Stability against breakup of a trion on a neutral donor with hole mass 2 and electron mass 1

Five point charges move in continuous three-dimensional space, with H = Σ pᵢ²/2mᵢ + Σᵢ<ⱼ qᵢqⱼ/rᵢⱼ and ħ = 1. Particles 1 to 5 have charges +1, +1, −1, −1, −1 and masses ∞, 2, 1, 1, 1. E is the bottom of the spectrum. No exclusion principle is imposed, as if identical particles were bosons or all had different internal states. Labels such as 13 name groups of particles. Is there a bound state, and by how much?

All bounds are rounded outwards (lower ones down, upper ones up). Percentages come from the printed numbers and, except the first trial function's, are rounded down.

By the HVZ theorem the continuum starts at the lowest breakup into two fragments. A trial energy proves binding only against lower bounds on those. A fragment with no attraction counts as 0, and a pair with attraction −g/r and ν = 1/mᵢ + 1/mⱼ has −g²/(2ν). Triples are bounded below by a verified local energy (Barta) or by their pairs, and quadruples by a splitting into triples or by H₂'s clamped-nuclei curve. Upper bounds come from Gaussians or from their own breakups. Rounded outwards:
13, 14, 15: g = 1, ν = 1, energy −0.5
23, 24, 25: g = 1, ν = 1.5, energy [−0.33334, −0.33333]
123, 124, 125: [−0.50178, −0.50000], not shown to be below its pair 13
134, 135, 145: [−0.53050, −0.52774], at least 5.5% below its pair 13
234, 235, 245: [−0.35044, −0.34837], at least 4.5% below its pair 23
1234, 1235, 1245: [−1.01940, −0.88398]
1345: [−0.75114, −0.52774]
2345: [−0.50082, −0.34837]

The breakups, up to symmetry, are:
fragments | their charges | energy
1234 + 5 | 0, −1 | [−1.01940, −0.88398]
134 + 25 | −1, 0 | [−0.86384, −0.86107]
234 + 15 | −1, 0 | [−0.85044, −0.84837]
1345 + 2 | −2, +1 | [−0.75114, −0.52774]
123 + 45 | +1, −2 | [−0.50178, −0.50000]
2345 + 1 | −2, +1 | [−0.50082, −0.34837]
345 + 12 | −3, +2 | 0
The lowest is 1234 + 5.

A first trial function is exp(−Σ aᵢⱼrᵢⱼ²), with a₁₃ = a₁₄ = a₁₅ = 0.068, a₂₃ = a₂₄ = a₂₅ = 0.039 and the rest zero. Its kinetic energy is (3/2)Σaν ≈ (3/2)(3 × 0.068 × 1 + 3 × 0.039 × 1.5) ≈ 0.569. Each ⟨1/r⟩ is √(8/(πΩ)), where Ω is the pair's resistance in a network of conductances aᵢⱼ: Ω₁₂ = 13.45, Ω₁₃ = Ω₁₄ = Ω₁₅ = 11.13, Ω₂₃ = Ω₂₄ = Ω₂₅ = 14.78, Ω₃₄ = Ω₃₅ = Ω₄₅ = 18.69. The potential energy is 0.4351 − 3 × 0.4783 − 3 × 0.4151 + 3 × 0.3691 ≈ −1.138. The total, about −0.569, is 44% short of −1.01940.

Sums of such Gaussians, symmetrized and with every aᵢⱼ locally optimized as a random search adds terms, under a growing cap on their widths, give in ball arithmetic the upper bounds U. Margins are relative, and rounded down.
Gaussians | U | margin below −1.01940 | below −0.88398 (no proof) | seconds
1 | −0.779 | −23.6% | −11.9% | 0.02
4 | −0.898 | −12.0% | 1.58% | 0.1
12 | −0.940 | −7.79% | 6.33% | 0.6
35 | −0.95088 | −6.73% | 7.56% | 1.7
100 | −0.95316 | −6.50% | 7.82% | 5.4
300 | −0.95349 | −6.47% | 7.86% | 35

The best U is 0.070 below the fragments' own upper bound, but two upper bounds prove nothing. Binding stays unproved until 1234 + 5 can be shown to lie above −0.95349. A separate splitting of H into triples gives E ≥ −1.6004, so the binding energy is at most 0.717.

In the last trial state (⟨1/r⟩ is rounded so as to raise the energy, and ⟨r⟩ is uncertified):
pairs | qᵢqⱼ | ⟨1/r⟩ | ⟨r⟩ | ⟨r⟩ of the pair alone
12 | +1 | 0.44626 | 2.73 | –
13, 14, 15 | −1 | 0.62825 | 2.64 | 1.50
23, 24, 25 | −1 | 0.49215 | 3.08 | 2.25
34, 35, 45 | +1 | 0.33599 | 3.95 | –